Quantum free energy of an octic well at T = 1/4

With ħ and Boltzmann's constant 1, H = p²/2 + V on the whole line, and V = (1/4)x⁸ + x⁴ − x². Bound F = −T ln Z, where Z = tr e^(−H/T).

Bounds are rounded outwards (lower ones down, upper ones up), and the gaps between them come from the printed numbers, unless stated otherwise.

Take a Gaussian state centred at 0 with variances 1/4 in x and 1 in p. By Wick, ⟨x⁸⟩ = 105/256, ⟨x⁴⟩ = 3/16 and ⟨x²⟩ = 1/4, so ⟨H⟩ = 1/2 + 105/1024 + 3/16 − 1/4 = 553/1024. The variances' product is (n + ½)² = 1/4, and that Bose occupation n gives the entropy S = (n + 1)ln(n + 1) − n ln n = 0. Any state has ⟨H⟩ − TS ≥ F (Gibbs–Bogoliubov), so F ≤ 0.5401.

Oscillator states |n⟩ of frequency 2 have ⟨H⟩ = (35/512)n⁴ + (35/256)n³ + (367/512)n² + (147/128)n + 553/1024, whose lowest values are 0.540, 2.610, 7.892, 19.665, 42.853. By Peierls's inequality their Boltzmann factors sum to at most Z, so all those with n ≤ 39 together give F ≤ 0.5400.

From below, V = (52/125)x² − 1143/2500 + P with P = ((1/4)x⁴ + (3/10)x² + 127/100)(x² − 3/5)² ≥ 0. Dropping P lowers every level, and leaves a harmonic well with floor −1143/2500 and ω² = 104/125. The floor plus T ln(2 sinh(ω/2T)), about −0.45720 + 0.44948, gives F ≥ −0.0078.

Golden–Thompson, tr e^(A+B) ≤ tr e^A e^B, puts F above its classical value: Z ≤ √(T/2π) ∫e^(−V/T). The first factor is 0.19947, and interval arithmetic puts the integral at most 3.338, so F ≥ 0.1016. Keeping ω²x²/2 with the kinetic energy, for ω = 6/5, Mehler's kernel gives Z ≤ √(ω/(2π sinh(ω/T))) ∫exp((κx² − V)/T) with κ = ω²/2 − Tω tanh(ω/2T) ≈ 0.4249. The first factor is 0.05607, and with κ unrounded the integral is at most 6.757, so F ≥ 0.2426.

Jensen's inequality for paths about their centroid (Feynman–Hibbs) smears V with variance 1/(12T) = 1/3 into (1/4)x⁸ + (7/3)x⁶ + (41/6)x⁴ + (44/9)x² + 35/108. The same formula then bounds Z from below, with an integral of at least 0.10486, so F ≤ 0.9669. Binding paths to their centroid with frequency ω = 17/8 (Feynman–Kleinert) cuts the variance to v = (T/ω²)(u coth u − 1) ≈ 0.180027, where u = ω/2T, and adds T ln(sinh u/u) − ω²v/2 ≈ 0.12097. The potential is then about 0.25x⁸ + 1.260x⁶ + 2.702x⁴ + 0.6928x² + 0.06574. Unrounded, it gives an integral of at least 0.5926, so F ≤ 0.5339.

Another split, picked for its gap in a larger basis, is V = (391/125)x² − 1872/625 + P with P = ((1/4)x⁴ + (3/5)x² + 52/25)(x² − 6/5)². Now keep P, and let Π project on the harmonic well's lowest states. The levels of ΠHΠ bound F from above. Replacing P by the smaller PΠ(ΠPΠ)⁻¹ΠP (Bazley–Fox) bounds it from below, and changes only finitely many harmonic levels, so the rest sum exactly. Gaps are relative to the estimated mean energy above V's minimum, Δ ≈ 0.702.
states | F ≥ | F ≤ | gap/Δ | time
2 | 0.421 | 0.587 | 24% | <0.01 s
4 | 0.422 | 0.516 | 13% | <0.01 s
6 | 0.452 | 0.468 | 2.3% | <0.01 s
8 | 0.4604 | 0.4672 | 0.97% | <0.01 s
12 | 0.46113 | 0.46198 | 0.12% | <0.01 s
16 | 0.46161 | 0.46182 | 0.030% | <0.01 s
24 | 0.461675 | 0.461687 | 0.0017% | <0.01 s
With 12 states the first levels lie in [0.4615, 0.4624], [2.081, 2.087], [4.74, 4.77], [8.03, 8.12], [11.90, 12.26]. With the first split, 12 states would leave an unrounded gap of 12% of Δ.

These are the bounds on F over a range of temperatures, with each simple method's parameters chosen anew.
T | harmonic: F ≥ | classical: F ≥ | Mehler: F ≥ | 24 states | Gaussian: F ≤ | Peierls: F ≤ | Hibbs: F ≤ | Kleinert: F ≤
1 | −0.419 | 0.025 | 0.128 | [0.270, 0.271] | 0.420 | 0.396 | 0.315 | 0.300
1/2 | −0.082 | 0.150 | 0.274 | [0.442, 0.443] | 0.533 | 0.533 | 0.557 | 0.498
1/4 | −0.008 | 0.101 | 0.242 | [0.461, 0.462] | 0.541 | 0.540 | 0.967 | 0.534
1/8 | −0.001 | 0.016 | 0.177 | [0.462, 0.463] | 0.541 | 0.541 | 6.376 | 0.540
1/16 | 0.0001 | −0.064 | 0.112 | [0.462, 0.463] | 0.541 | 0.541 | 87.332 | 0.540